Is the ground state in a magnetic field rotationally symmetric?

(a) A particle in the plane has H = −∇² − BL + B²r²/4 + v, with L its angular momentum, B = 6 and v = 2r⁴ + 1/r. Let E(m) be its lowest energy with L = m. Without a field the ground state has m = 0. Prove or refute that it still has.
(b) As in (a), with v = 2r⁴ + 4/r.

Bounds are rounded outwards (lower ones down, upper ones up). Differences and percentages come from the rounded numbers as printed.

(a) For ψ = rᵐe^(imθ)f(r) with m ≥ 0, f is a radial function in 2m + 2 dimensions with V = v + B²r²/4 − mB, and E(−m) = E(m) + 2mB.

For m = 1, V = 2r⁴ + 9r² − 6 + 1/r. The state f = e^(−a²r²/2) has ⟨rⁿ⁺²⟩/⟨rⁿ⟩ = (n + 4)/(2a²) and ⟨r⟩ = 3√π/(4a), and kinetic energy 2a². So ⟨H⟩ = 2a² + 12/a⁴ + 18/a² − 6 + √π·a/2, which has a minimum near a = 1.83, and a = 7/4 gives E(1) ≤ 49/8 + 3072/2401 + 288/49 − 6 + 7√π/8 < 8.84.

For m = 0, V = 2r⁴ + 9r² + 1/r. For real W(r), integrating ‖ψ′ + Wψ‖² by parts gives H = A†A + U, with A = d/dr + W and U = V + div W − W², where div W = W′ + W/r (it is enough to treat ψ that vanish near r = 0). As A†A ≥ 0, E(0) ≥ inf U, and a number lies under U if the difference can be written with no negative term. With W = br + a, U = 2r⁴ + (9 − b²)r² − 2abr + 2b − a² + (a + 1)/r, and inf U is largest near a = −0.791 and b = 3.91. For W = 39r/10 − 4/5,
  div W = 39/5 − 4/(5r) and W² = 1521r²/100 − 156r/25 + 16/25
  U = 2r⁴ − 621r²/100 + 156r/25 + 179/25 + 1/(5r)
  r(U − 73/8) = 2r⁵ − 621r³/100 + 156r²/25 − 393r/200 + 1/5 = (r − 1/4)²[2r(r − 1)² + 5(r − 4/5)² + 4r/25] + r³/200 + 23r²/400 ≥ 0
so E(0) ≥ 73/8 > 9.12.

So the claim is false. Uncertified, the levels for m = 0 to 3 are 9.314, 8.730, 9.383 and 10.484. The proved E(0) − E(1) ≥ 9.12 − 8.84 = 0.28 is 48% of the numerical difference.

(b) For m = 2, V = 2r⁴ + 9r² − 12 + 4/r. The state f = e^(−a²r²/2) has ⟨rⁿ⁺²⟩/⟨rⁿ⟩ = (n + 6)/(2a²) and ⟨r⟩ = 15√π/(16a), and kinetic energy 3a². So ⟨H⟩ = 3a² + 24/a⁴ + 27/a² − 12 + 3√π·a/2, which has a minimum near a = 1.83, and a = 7/4 gives E(2) ≤ 147/16 + 6144/2401 + 432/49 − 12 + 21√π/8 < 13.22.

For m = 0, V = 2r⁴ + 9r² + 4/r. With W = br + a, U = 2r⁴ + (9 − b²)r² − 2abr + 2b − a² + (a + 4)/r, and inf U is largest near a = −2.14 and b = 4.74. For W = 23r/5 − 2,
  div W = 46/5 − 2/r and W² = 529r²/25 − 92r/5 + 4
  U = 2r⁴ − 304r²/25 + 92r/5 + 26/5 + 2/r
  r(U − 77/5) = 2r⁵ − 304r³/25 + 92r²/5 − 51r/5 + 2 = (r − 1)²[2r(r − 1/2)² + 6(r − 67/120)² + 311/2400] + r³/25 ≥ 0
so E(0) ≥ 77/5 = 15.4.

So the claim is false. Uncertified, the levels for m = 0 to 4 are 15.890, 13.271, 13.022, 13.620 and 14.708. The proved E(0) − E(2) ≥ 15.4 − 13.22 = 2.18 is 76% of the numerical difference.